# A lower bound that keeps the on-site repulsion, by freezing one spin at a time: 6 electrons in 5 orbitals of thioacetaldehyde with its C1–C2 bond stretched to 1.70 Å

Thioacetaldehyde (C₂H₄S, SMILES CC=S, with its heavy atoms numbered from the left), with its C1–C2 bond stretched from 1.48 to 1.70 Å. Bond lengths in Å: C1–H4 1.09. We keep 6 electrons in 5 atom-centred combinations of RHF/def2-SVP orbitals, and freeze the other 26. They are 1 = sp(C1→H4), 2 = s(H4), 3 = sp(C1→C2), 4 = sp(C2→C1), 5 = p(S). Only the Coulomb integrals (pp|qq) and the larger exchange integrals (pq|pq) are kept, and the mean field of the others is included in h.

H = Σ h_pq E_pq + ½ Σ (pq|rs) (E_pq E_rs − δ_qr E_ps), where E_pq = a†_p↑ a_q↑ + a†_p↓ a_q↓. It is defined by these rounded integrals, in units of 10 millihartree, with h_pq = h_qp and (pq|rs) = (qp|rs) = (rs|pq). Any others are zero.
h11 = −226, h22 = −177, h33 = −229, h44 = −214, h55 = −161, h12 = −39, h13 = −5, h14 = −5, h15 = −1, h23 = −4, h24 = −5, h25 = 1, h34 = −32, h35 = −2, h45 = 8
(11|11) = 79, (11|22) = 49, (11|33) = 62, (11|44) = 34, (11|55) = 17, (22|22) = 80, (22|33) = 37, (22|44) = 25, (22|55) = 14, (33|33) = 74, (33|44) = 45, (33|55) = 19, (44|44) = 78, (44|55) = 27, (55|55) = 47
(13|13) = 6

Proved bounds are rounded outwards, gaps and percentages come from the printed bounds, and a number after “at most” is rounded up. Means, estimates and other approximate numbers below are rounded one at a time, so a list of them can miss its exact total in the last digit, and one that shows as zero may just be small.

The aim is to bound the lowest energy E of 6 electrons from below, by an argument whose matrices have only one row for each orbital. Write n1 = E_11, T12 = E_12 + E_21 and so on, and |A|² = A†A.

## A trial state

For an upper bound use a Gutzwiller state ψ. Start from the determinant with these molecular orbitals, given as unnormalized combinations of orbitals 1 to 5:
two electrons in each of (10, 9, 0, 0, 0), (0, 0, 20, 19, 0) and (0, 0, 2, −1, 20)
Expand it in occupations of the original orbitals, and multiply each term by g_p for every doubly occupied p, with g = (0.85, 0.8, 0.7, 0.9, 0.75).
Summing exactly over its 36 determinants gives, for the occupations and the main hops,
⟨n1⟩ ≈ 1.11, ⟨n2⟩ ≈ 0.89, ⟨n3⟩ ≈ 0.96, ⟨n4⟩ ≈ 1.07, ⟨n5⟩ ≈ 1.97, ⟨T12⟩ ≈ 1.95, ⟨T13⟩ ≈ 0.00, ⟨T14⟩ ≈ 0.00, ⟨T24⟩ ≈ 0.00, ⟨T34⟩ ≈ 1.92, ⟨T45⟩ ≈ −0.33
The one-electron part of H has the mean −1315.12 and the repulsion 480.09, both rounded up, so E ≤ −835.03.

## Dropping the fluctuations

Measure the charges from round values near their means, δn = n − (1.1, 0.9, 0.9, 1.1, 2), and let W = ½ Σ (pp|qq) δn_p δn_q, summed over all p and q. Each exchange integral contributes ½ (pq|pq)(T_pq² − n_p − n_q) to H. Centre its square in the same way, and let
X = 3 T13²
Then
H − W − X = −657.855 − 10.3 n1 − 2.3 n2 − 13.4 n3 − 12.8 n4 − 12.4 n5 − 39 T12 − 5 T13 − 5 T14 − T15 − 4 T23 − 5 T24 + T25 − 32 T34 − 2 T35 + 8 T45
Call the matrix of this one-electron operator F. Its eigenvalues, rounded down and checked exactly, are −55.03, −36.19, −13.4, 20.44 and 32.95. The Coulomb matrix (pp|qq) is positive definite, so dropping W and X and filling the lowest levels gives Onsager's bound, E ≥ −657.855 − 2·55.03 − 2·36.19 − 2·13.4 = −867.095.

That is about 32.07 below the upper bound, and ⟨W⟩ in ψ accounts for 25.07 of it, because hopping keeps the charges fluctuating:
⟨δn1²⟩ ≈ 0.40, ⟨δn2²⟩ ≈ 0.40, ⟨δn3²⟩ ≈ 0.39, ⟨δn4²⟩ ≈ 0.39, ⟨δn5²⟩ ≈ 0.03

## How much on-site repulsion can be kept

The next argument can handle on-site terms ½ u_p δn_p², so take as much of them out of W as leaves the rest a sum of squares. Then Σ u_p c_p² can't exceed Σ (pp|qq) c_p c_q for any charges c that add up to zero. The tightest limits from moving one charge between two orbitals, along with the tightest for each orbital, are
u1 + u2 ≤ 61, u1 + u3 ≤ 29, u3 + u4 ≤ 62, u4 + u5 ≤ 71
W is smallest on a pattern of charges near c = (−3, 1, 3, −1, 0), which gives the limit 9 u1 + u2 + 9 u3 + u4 ≤ 231.
Each unit of u_p gains about ½ ⟨δn_p²⟩, and the estimates here use unrounded values. Equal values can go up to about 11.4, for an estimated gain of 9.2. By this estimate, it is better to spend where the fluctuation is largest for its coefficient in these limits. Within the limits from every possible c, we maximize a weighted sum of the √(u_p + ū), where ū is the limit for equal values. We try weighting by the fluctuations, and then by how fast each u_p raises the next argument's bound, and keep the u with the higher bound. Tuning numerically gives
u = (3, 45, 8, 29, 32), with an estimated gain of 17.4.
With these values, the rest of W is smallest on a pattern of charges near c = (−2, 3, 0, 1, −2), which gives the limit 4 u1 + 9 u2 + u4 + 4 u5 ≤ 588.
The δn add up to zero, so eliminate δn5 from W′ = W − ½ Σ u_p δn_p² and complete the square in each of the others in turn. The weights are about 29, 1.4, 2.9 and 0.75, all positive, so W′ ≥ 0, and dropping it leaves a Hubbard model.

## Freezing one spin at a time

Let z_p = n_p − 1 and s_pσ = 2 a†_pσ a_pσ − 1, which is ±1. Then ½ u_p z_p² = Δ_p (1 + s_p↑ s_p↓), with Δ = u/4. Following Langer and Mattis, give half of this interaction to each spin. The up electrons then move in a potential ±Δ_p that the down electrons set:
K↑ = Σ M_pq (a†_p↑ a_q↑ − ½ δ_pq), with M_pq = f_pq + δ_pq Δ_p s_p↓,
and likewise for K↓. Off the diagonal, f = F. On it, f_pp = F_pp − u_p z̄_p − μ − v_p, where z̄ = z − δn is roughly the mean of z, and μ is a chemical potential, which is tuned, and usually puts zero between the filled and empty eigenvalues of f, or near a half-filled one. The terms v_p z_p are held back to cancel ones that the squares will produce, so v is adjusted to match those, both before and after the squares are rounded. Take
Δ = (0.75, 11.25, 2, 7.25, 8)
z̄ = (0.1, −0.1, −0.1, 0.1, 1)
μ = −2
v = (−0.1, 1.8, −0.1, −0.5, −7.6)
Then f has the diagonal (−8.5, 2.4, −10.5, −13.2, −34.8). The constant gains tr F + Σ Δ + ½ Σ u z̄² + μ Σ z, and becomes −657.855 − 51.2 + 29.25 + 16.425 − 2 = −665.38. So
H ≥ K↑ + K↓ − 665.38 − 0.1 z1 + 1.8 z2 − 0.1 z3 − 0.5 z4 − 7.6 z5

For two vectors χ and φ, let C = Σ χ_p a_p↑ and B = Σ (Mφ)_p a_p↑. The s_p↓ commute with every a_q↑, so B†B + BB† is just |Mφ|², and the terms with six fermion operators cancel between these two squares:
|wC + B|² + |wC† − B†|² = w² |χ|² + |Mφ|² + w ([C†, B] + [B†, C])
If the χ and φ run over dual bases, the commutators add up to 4K↑. Since s² = 1, |Mφ|² = φ·Qφ + 2 Σ Δ_p φ_p (fφ)_p s_p↓, where Q = f² + Δ². So, dividing by 4w and adding the two spins,
K↑ + K↓ ≥ −Σ (w |χ|² + φ·Qφ/w)/2 − Σ r_p z_p, with r_p = Δ_p Σ φ_p (fφ)_p/w,
where the unlabelled sums run over the basis, and each member has its own w > 0. Call the first sum the cost. The lower triangle of Q, rounded, is
1: 1645
2: 282, 1695
3: 413, 385, 1183
4: 456, 385, 787, 1365
5: −26, −25, −164, −320, 1345

## Choosing the basis

The simplest choice makes χ = φ each orbital in turn, with w = √Q_pp. The cost is then about 40.6 + 41.2 + 34.4 + 36.9 + 36.7 = 189.8, which would give about −855.2 if the terms in z still cancelled. That wastes the off-diagonal part of Q. Replacing the basis vector φ⁽ᵏ⁾ by φ⁽ᵏ⁾ − x φ⁽ʲ⁾, and χ⁽ʲ⁾ by χ⁽ʲ⁾ + x χ⁽ᵏ⁾, keeps the bases dual. To second order it is best at x = Q_jk/(w_j (w_j + w_k)), where it gains Q_jk²/(2 w_j w_k (w_j + w_k)). These are the pairs with a Q_jk that is not rounded to zero, or the twelve largest if there are more, worked out from the unrounded Q.

| j, k | x | estimated gain |
| --- | --- | --- |
| 1, 2 | 0.09 | 0.29 |
| 1, 3 | 0.14 | 0.82 |
| 1, 4 | 0.14 | 0.89 |
| 1, 5 | −0.01 | 0.00 |
| 2, 3 | 0.12 | 0.69 |
| 2, 4 | 0.12 | 0.62 |
| 2, 5 | −0.01 | 0.00 |
| 3, 4 | 0.32 | 3.42 |
| 3, 5 | −0.07 | 0.15 |
| 4, 5 | −0.12 | 0.51 |

No basis can bring the cost below the trace of √Q, which is about 183.0. That is reached when Σ w χχᵀ = √Q, so take the χ from completing squares in √Q, which to first order gives the x above. We choose the basis before the last adjustment of v, and so with a Q slightly different from the one shown. The dual vectors φ form a triangular matrix. Round it to one decimal, move entries below its diagonal by 0.1 where that lowers the cost, and drop those that gain almost nothing. The χ are then the exact duals of the φ, and are shown rounded. Each w is near √(φ·Qφ/|χ|²), and each cost (w |χ|² + φ·Qφ/w)/2 is rounded up.

| φ | χ | φ·Qφ | w | cost |
| --- | --- | --- | --- | --- |
| (1, 0, 0, 0, 0) | (1, 0.1, 0.11, 0.143, −0.014) | 1645 | 40 | 41.42 |
| (−0.1, 1, 0, 0, 0) | (0, 1, 0.1, 0.13, −0.01) | 1655.4 | 40 | 41.24 |
| (−0.1, −0.1, 1, 0, 0) | (0, 0, 1, 0.3, −0.03) | 1062.6 | 31 | 34.05 |
| (−0.1, −0.1, −0.3, 1, 0) | (0, 0, 0, 1, −0.1) | 918 | 30 | 30.45 |
| (0, 0, 0, 0.1, 1) | (0, 0, 0, 0, 1) | 1295 | 36 | 35.99 |

They give r ≈ (−0.090, 1.789, −0.060, −0.494, −7.556). Since |z_p| ≤ 1, what is left of Σ (v_p − r_p) z_p is at least −0.12. Hence
E ≥ −665.38 − 41.42 − 41.24 − 34.05 − 30.45 − 35.99 − 0.12 = −848.65
which closes 58% of the gap between Onsager's bound and the upper bound.

## Where the slack is

The lower bound is at most 13.62 below the upper bound. Evaluating each nonnegative part in ψ shows where that slack lies.

| part | slack |
| --- | --- |
| W′, the repulsion that was dropped | 7.72 |
| X, the exchange squares | 3.01 |
| the squares of the first row | 0.65 |
| the squares of the second row | 0.25 |
| the squares of the third row | 0.58 |
| the squares of the fourth row | 0.13 |
| the squares of the fifth row | 1.16 |
| rounding, and the leftover terms in z | 0.10 |
| rounding of the total and of the rows above | 0.02 |

## Result

So −848.65 ≤ E ≤ −835.03 is proved for this Hamiltonian. The window is 13.62 wide (about 136 millihartree). Diagonalizing in floating point gives E ≈ −835.40, which isn't part of the proof.

# The same method for 6 electrons in 5 orbitals of thioacetaldehyde with its C1–C2 bond stretched to 2.00 Å

Thioacetaldehyde (C₂H₄S, SMILES CC=S, with its heavy atoms numbered from the left), with its C1–C2 bond stretched from 1.48 to 2.00 Å. Bond lengths in Å: C1–H4 1.09. We keep 6 electrons in 5 atom-centred combinations of RHF/def2-SVP orbitals, and freeze the other 26. They are 1 = sp(C1→H4), 2 = s(H4), 3 = sp(C1→C2), 4 = sp(C2→C1), 5 = p(S). Only the Coulomb integrals (pp|qq) and the larger exchange integrals (pq|pq) are kept, and the mean field of the others is included in h.

H = Σ h_pq E_pq + ½ Σ (pq|rs) (E_pq E_rs − δ_qr E_ps), where E_pq = a†_p↑ a_q↑ + a†_p↓ a_q↓. It is defined by these rounded integrals, in units of 10 millihartree, with h_pq = h_qp and (pq|rs) = (qp|rs) = (rs|pq). Any others are zero.
h11 = −218, h22 = −173, h33 = −215, h44 = −200, h55 = −157, h12 = −39, h13 = −5, h14 = −3, h15 = −1, h23 = −1, h24 = −3, h34 = −20, h35 = −2, h45 = 8
(11|11) = 79, (11|22) = 50, (11|33) = 60, (11|44) = 30, (11|55) = 16, (22|22) = 80, (22|33) = 36, (22|44) = 22, (22|55) = 13, (33|33) = 68, (33|44) = 38, (33|55) = 18, (44|44) = 72, (44|55) = 27, (55|55) = 48
(13|13) = 6

The aim is to bound the lowest energy E of 6 electrons from below, by an argument whose matrices have only one row for each orbital.

## A trial state

For an upper bound use a Gutzwiller state ψ. Start from the determinant with these molecular orbitals, given as unnormalized combinations of orbitals 1 to 5:
two electrons in each of (23, 25, 0, 0, 0), (1, −1, 50, 45, −1) and (0, 0, 6, −5, 50)
Expand it in occupations of the original orbitals, and multiply each term by g_p for every doubly occupied p, with g = (1, 0.7, 0.55, 0.85, 0.7).
Summing exactly over its 81 determinants gives, for the occupations and the main hops,
⟨n1⟩ ≈ 1.08, ⟨n2⟩ ≈ 0.92, ⟨n3⟩ ≈ 0.96, ⟨n4⟩ ≈ 1.10, ⟨n5⟩ ≈ 1.94, ⟨T12⟩ ≈ 1.96, ⟨T13⟩ ≈ 0.04, ⟨T34⟩ ≈ 1.80, ⟨T45⟩ ≈ −0.47
The one-electron part of H has the mean −1242.977 and the repulsion 457.102, both rounded up, so E ≤ −785.87.

## Dropping the fluctuations

Measure the charges from round values near their means, δn = n − (1.1, 0.9, 1, 1.1, 1.9), and let W = ½ Σ (pp|qq) δn_p δn_q, summed over all p and q. Each exchange integral contributes ½ (pq|pq)(T_pq² − n_p − n_q) to H. Centre its square in the same way, and let
X = 3 T13²
Then
H − W − X = −638.475 − 5.2 n1 − 1.1 n2 − 9.6 n3 − 14.7 n4 − 12.8 n5 − 39 T12 − 5 T13 − 3 T14 − T15 − T23 − 3 T24 − 20 T34 − 2 T35 + 8 T45
Its eigenvalues, rounded down and checked exactly, are −45.13, −30.73, −13.62, 9.95 and 36.1. The Coulomb matrix (pp|qq) is positive definite, so dropping W and X and filling the lowest levels gives Onsager's bound, E ≥ −638.475 − 2·45.13 − 2·30.73 − 2·13.62 = −817.435.

That is about 31.57 below the upper bound, and ⟨W⟩ in ψ accounts for 23.88 of it, because hopping keeps the charges fluctuating:
⟨δn1²⟩ ≈ 0.41, ⟨δn2²⟩ ≈ 0.41, ⟨δn3²⟩ ≈ 0.33, ⟨δn4²⟩ ≈ 0.33, ⟨δn5²⟩ ≈ 0.06

## How much on-site repulsion can be kept

The next argument can handle on-site terms ½ u_p δn_p², so take as much of them out of W as leaves the rest a sum of squares. Then Σ u_p c_p² can't exceed Σ (pp|qq) c_p c_q for any charges c that add up to zero. The tightest limits from moving one charge between two orbitals, along with the tightest for each orbital, are
u1 + u2 ≤ 59, u1 + u3 ≤ 27, u3 + u4 ≤ 64, u4 + u5 ≤ 66
W is smallest on a pattern of charges near c = (−4, 1, 4, −1, 0), which gives the limit 16 u1 + u2 + 16 u3 + u4 ≤ 364.
Equal values can go up to about 10.7, for an estimated gain of 8.2. Tuning numerically gives
u = (4, 44, 8, 29, 31), with an estimated gain of 16.9.
With these values, the rest of W is smallest on a pattern of charges near c = (2, −2, −1, 0, 1), which gives the limit 4 u1 + 4 u2 + u3 + u5 ≤ 232.
The δn add up to zero, so eliminate δn5 from W′ = W − ½ Σ u_p δn_p² and complete the square in each of the others in turn. The weights are about 30, 1.5, 0.42 and 0.33, all positive, so W′ ≥ 0, and dropping it leaves a Hubbard model.

## Freezing one spin at a time

Take
Δ = (1, 11, 2, 7.25, 7.75)
z̄ = (0.1, −0.1, 0, 0.1, 0.9)
μ = −4
v = (−0.1, 0.6, 0.1, −1.2, −7.2)
Then f has the diagonal (−1.5, 6.7, −5.7, −12.4, −29.5). The constant gains tr F + Σ Δ + ½ Σ u z̄² + μ Σ z, and becomes −638.475 − 43.4 + 29 + 12.94 − 4 = −643.935. So
H ≥ K↑ + K↓ − 643.935 − 0.1 z1 + 0.6 z2 + 0.1 z3 − 1.2 z4 − 7.2 z5

The lower triangle of Q, rounded, is
1: 1559
2: −189, 1697
3: 137, 254, 466
4: 251, 154, 364, 688
5: 17, 17, −85, −292, 999

## Choosing the basis

The simplest choice makes χ = φ each orbital in turn, with w = √Q_pp. The cost is then about 39.5 + 41.2 + 21.6 + 26.2 + 31.6 = 160.1, which would give about −804.0 if the terms in z still cancelled. That wastes the off-diagonal part of Q. These are the pairs with a Q_jk that is not rounded to zero, or the twelve largest if there are more, worked out from the unrounded Q.

| j, k | x | estimated gain |
| --- | --- | --- |
| 1, 2 | −0.06 | 0.14 |
| 1, 3 | 0.06 | 0.18 |
| 1, 4 | 0.10 | 0.46 |
| 1, 5 | 0.01 | 0.00 |
| 2, 3 | 0.10 | 0.58 |
| 2, 4 | 0.06 | 0.16 |
| 2, 5 | 0.01 | 0.00 |
| 3, 4 | 0.35 | 2.44 |
| 3, 5 | −0.07 | 0.10 |
| 4, 5 | −0.19 | 0.89 |

No basis can bring the cost below the trace of √Q, which is about 154.9. That is reached when Σ w χχᵀ = √Q, so take the χ from completing squares in √Q, which to first order gives the x above.

| φ | χ | φ·Qφ | w | cost |
| --- | --- | --- | --- | --- |
| (1, 0, 0, 0, 0) | (1, −0.1, 0.09, 0.136, −0.027) | 1559 | 39 | 40.22 |
| (0.1, 1, 0, 0, 0) | (0, 1, 0.1, 0.04, −0.01) | 1675 | 41 | 41.17 |
| (−0.1, −0.1, 1, 0, 0) | (0, 0, 1, 0.4, −0.08) | 417 | 19 | 22.06 |
| (−0.1, 0, −0.4, 1, 0) | (0, 0, 0, 1, −0.2) | 448.2 | 21 | 21.6 |
| (0, 0, 0, 0.2, 1) | (0, 0, 0, 0, 1) | 910 | 30 | 30.17 |

They give r ≈ (−0.125, 0.622, 0.119, −1.149, −7.208). Since |z_p| ≤ 1, what is left of Σ (v_p − r_p) z_p is at least −0.13. Hence
E ≥ −643.935 − 40.22 − 41.17 − 22.06 − 21.6 − 30.17 − 0.13 = −799.285
which closes 58% of the gap between Onsager's bound and the upper bound.

## Where the slack is

The lower bound is at most 13.42 below the upper bound.

| part | slack |
| --- | --- |
| W′, the repulsion that was dropped | 6.96 |
| X, the exchange squares | 3.01 |
| the squares of the first row | 0.69 |
| the squares of the second row | 0.27 |
| the squares of the third row | 0.91 |
| the squares of the fourth row | 0.22 |
| the squares of the fifth row | 1.18 |
| rounding, and the leftover terms in z | 0.16 |
| rounding of the total and of the rows above | 0.02 |

## Result

So, rounding outwards, −799.29 ≤ E ≤ −785.87 is proved for this Hamiltonian. The window is 13.42 wide (about 134 millihartree). Diagonalizing in floating point gives E ≈ −786.25, which isn't part of the proof.

# The same method for 6 electrons in 5 orbitals of thioacetaldehyde with its C1–C2 bond stretched to 3.45 Å

Thioacetaldehyde (C₂H₄S, SMILES CC=S, with its heavy atoms numbered from the left), with its C1–C2 bond stretched from 1.48 to 3.45 Å. Bond lengths in Å: C2–S 1.61; C1–H4 1.09. We keep 6 electrons in 5 atom-centred combinations of RHF/def2-SVP orbitals, and freeze the other 26. They are 1 = sp(C1→H4), 2 = s(H4), 3 = p(C1→C2), 4 = sp(C2→C1), 5 = p(S). Only the Coulomb integrals (pp|qq) and the larger exchange integrals (pq|pq) are kept, and the mean field of the others is included in h.

H = Σ h_pq E_pq + ½ Σ (pq|rs) (E_pq E_rs − δ_qr E_ps), where E_pq = a†_p↑ a_q↑ + a†_p↓ a_q↓. It is defined by these rounded integrals, in units of 10 millihartree, with h_pq = h_qp and (pq|rs) = (qp|rs) = (rs|pq). Any others are zero.
h11 = −191, h22 = −156, h33 = −179, h44 = −173, h55 = −143, h12 = −39, h13 = −4, h23 = 3, h34 = −7, h35 = −3, h45 = 8
(11|11) = 80, (11|22) = 50, (11|33) = 54, (11|44) = 18, (11|55) = 12, (22|22) = 80, (22|33) = 34, (22|44) = 15, (22|55) = 10, (33|33) = 52, (33|44) = 23, (33|55) = 14, (44|44) = 64, (44|55) = 25, (55|55) = 48
(13|13) = 5

The aim is to bound the lowest energy E of 6 electrons from below, by an argument whose matrices have only one row for each orbital.

## A trial state

For an upper bound use a Gutzwiller state ψ. Start from the determinant with these molecular orbitals, given as unnormalized combinations of orbitals 1 to 5:
two electrons in each of (50, 49, 2, 0, 0), (0, −2, 46, 50, −9) and (0, −1, 20, −9, 50)
Expand it in occupations of the original orbitals, and multiply each term by g_p for every doubly occupied p, with g = (0.9, 0.75, 0.25, 0.7, 0.6).
Summing exactly over its 100 determinants gives, for the occupations and the main hops,
⟨n1⟩ ≈ 1.09, ⟨n2⟩ ≈ 0.91, ⟨n3⟩ ≈ 0.92, ⟨n4⟩ ≈ 1.36, ⟨n5⟩ ≈ 1.71, ⟨T12⟩ ≈ 1.95, ⟨T13⟩ ≈ 0.07, ⟨T34⟩ ≈ 1.24, ⟨T45⟩ ≈ −0.85
The one-electron part of H has the mean −1090.9088 and the repulsion 390.0185, both rounded up, so E ≤ −700.89.

## Dropping the fluctuations

Measure the charges from round values near their means, δn = n − (1.1, 0.9, 0.9, 1.4, 1.7), and let W = ½ Σ (pp|qq) δn_p δn_q, summed over all p and q. Each exchange integral contributes ½ (pq|pq)(T_pq² − n_p − n_q) to H. Centre its square in the same way, and let
X = 2.5(T13 − 0.1)²
Then
H − W − X = −558.725 − 6.3 n1 − 0.4 n2 − 14.7 n3 − 18.9 n4 − 15.6 n5 − 39 T12 − 3.5 T13 + 3 T23 − 7 T34 − 3 T35 + 8 T45
Its eigenvalues, rounded down and checked exactly, are −42.48, −26.78, −18.28, −4.56 and 36.18. The Coulomb matrix (pp|qq) is positive definite, so dropping W and X and filling the lowest levels gives Onsager's bound, E ≥ −558.725 − 2·42.48 − 2·26.78 − 2·18.28 = −733.805.

That is about 32.92 below the upper bound, and ⟨W⟩ in ψ accounts for 23.13 of it, because hopping keeps the charges fluctuating:
⟨δn1²⟩ ≈ 0.40, ⟨δn2²⟩ ≈ 0.40, ⟨δn3²⟩ ≈ 0.18, ⟨δn4²⟩ ≈ 0.27, ⟨δn5²⟩ ≈ 0.21

## How much on-site repulsion can be kept

The next argument can handle on-site terms ½ u_p δn_p², so take as much of them out of W as leaves the rest a sum of squares. Then Σ u_p c_p² can't exceed Σ (pp|qq) c_p c_q for any charges c that add up to zero. The tightest limits from moving one charge between two orbitals, along with the tightest for each orbital, are
u1 + u2 ≤ 60, u1 + u3 ≤ 24, u2 + u3 ≤ 64, u4 + u5 ≤ 62
W is smallest on a pattern of charges near c = (−3, 0, 4, −1, 0), which gives the limit 9 u1 + 16 u3 + u4 ≤ 244.
Equal values can go up to about 9.0, for an estimated gain of 6.6. Tuning numerically gives
u = (4, 44, 8, 28, 31), with an estimated gain of 17.4.
With these values, the rest of W is smallest on a pattern of charges near c = (2, −1, −2, 1, 0), which gives the limit 4 u1 + u2 + 4 u3 + u4 ≤ 126.
The δn add up to zero, so eliminate δn5 from W′ = W − ½ Σ u_p δn_p² and complete the square in each of the others in turn. The weights are about 35, 1.8, 1.1 and 0.73, all positive, so W′ ≥ 0, and dropping it leaves a Hubbard model.

## Freezing one spin at a time

Take
Δ = (1, 11, 2, 7, 7.75)
z̄ = (0.1, −0.1, −0.1, 0.4, 0.7)
μ = −14
v = (−0.1, 1.2, 0.3, −3.7, −6.1)
Then f has the diagonal (7.4, 16.8, −0.2, −12.4, −17.2). The constant gains tr F + Σ Δ + ½ Σ u z̄² + μ Σ z, and becomes −558.725 − 55.9 + 28.75 + 10.115 − 14 = −589.76. So
H ≥ K↑ + K↓ − 589.76 − 0.1 z1 + 1.2 z2 + 0.3 z3 − 3.7 z4 − 6.1 z5

The lower triangle of Q, rounded, is
1: 1589
2: −954, 1933
3: −142, 186, 83
4: 25, −21, 64, 316
5: 11, −9, −4, −216, 429

## Choosing the basis

The simplest choice makes χ = φ each orbital in turn, with w = √Q_pp. The cost is then about 39.9 + 44.0 + 9.1 + 17.8 + 20.7 = 131.5, which would give about −721.3 if the terms in z still cancelled. That wastes the off-diagonal part of Q. These are the pairs with a Q_jk that is not rounded to zero, or the twelve largest if there are more, worked out from the unrounded Q.

| j, k | x | estimated gain |
| --- | --- | --- |
| 1, 2 | −0.29 | 3.10 |
| 1, 3 | −0.07 | 0.57 |
| 1, 4 | 0.01 | 0.01 |
| 1, 5 | 0.00 | 0.00 |
| 2, 3 | 0.08 | 0.81 |
| 2, 4 | −0.01 | 0.00 |
| 2, 5 | 0.00 | 0.00 |
| 3, 4 | 0.26 | 0.47 |
| 3, 5 | −0.01 | 0.00 |
| 4, 5 | −0.32 | 1.64 |

No basis can bring the cost below the trace of √Q, which is about 124.2. That is reached when Σ w χχᵀ = √Q, so take the χ from completing squares in √Q, which to first order gives the x above.

| φ | χ | φ·Qφ | w | cost |
| --- | --- | --- | --- | --- |
| (1, 0, 0, 0, 0) | (1, −0.3, −0.03, −0.01, 0) | 1589 | 38 | 41.64 |
| (0.3, 1, 0, 0, 0) | (0, 1, 0.1, 0.03, 0.01) | 1504 | 39 | 39 |
| (0, −0.1, 1, 0, 0) | (0, 0, 1, 0.3, 0.08) | 65.4 | 7.7 | 8.47 |
| (0, 0, −0.3, 1, 0) | (0, 0, 0, 1, −0.4) | 284.7 | 16 | 18.18 |
| (0, 0, −0.2, 0.4, 1) | (0, 0, 0, 0, 1) | 301.4 | 17 | 17.37 |

They give r ≈ (−0.088, 1.250, 0.266, −3.775, −6.109). Since |z_p| ≤ 1, what is left of Σ (v_p − r_p) z_p is at least −0.18. Hence
E ≥ −589.76 − 41.64 − 39 − 8.47 − 18.18 − 17.37 − 0.18 = −714.6
which closes 58% of the gap between Onsager's bound and the upper bound.

## Where the slack is

The lower bound is at most 13.71 below the upper bound.

| part | slack |
| --- | --- |
| W′, the repulsion that was dropped | 5.71 |
| X, the exchange squares | 2.52 |
| the squares of the first row | 0.67 |
| the squares of the second row | 0.35 |
| the squares of the third row | 1.09 |
| the squares of the fourth row | 1.31 |
| the squares of the fifth row | 1.82 |
| rounding, and the leftover terms in z | 0.24 |

## Result

So −714.60 ≤ E ≤ −700.89 is proved for this Hamiltonian. The window is 13.71 wide (about 137 millihartree). Diagonalizing in floating point gives E ≈ −701.32, which isn't part of the proof.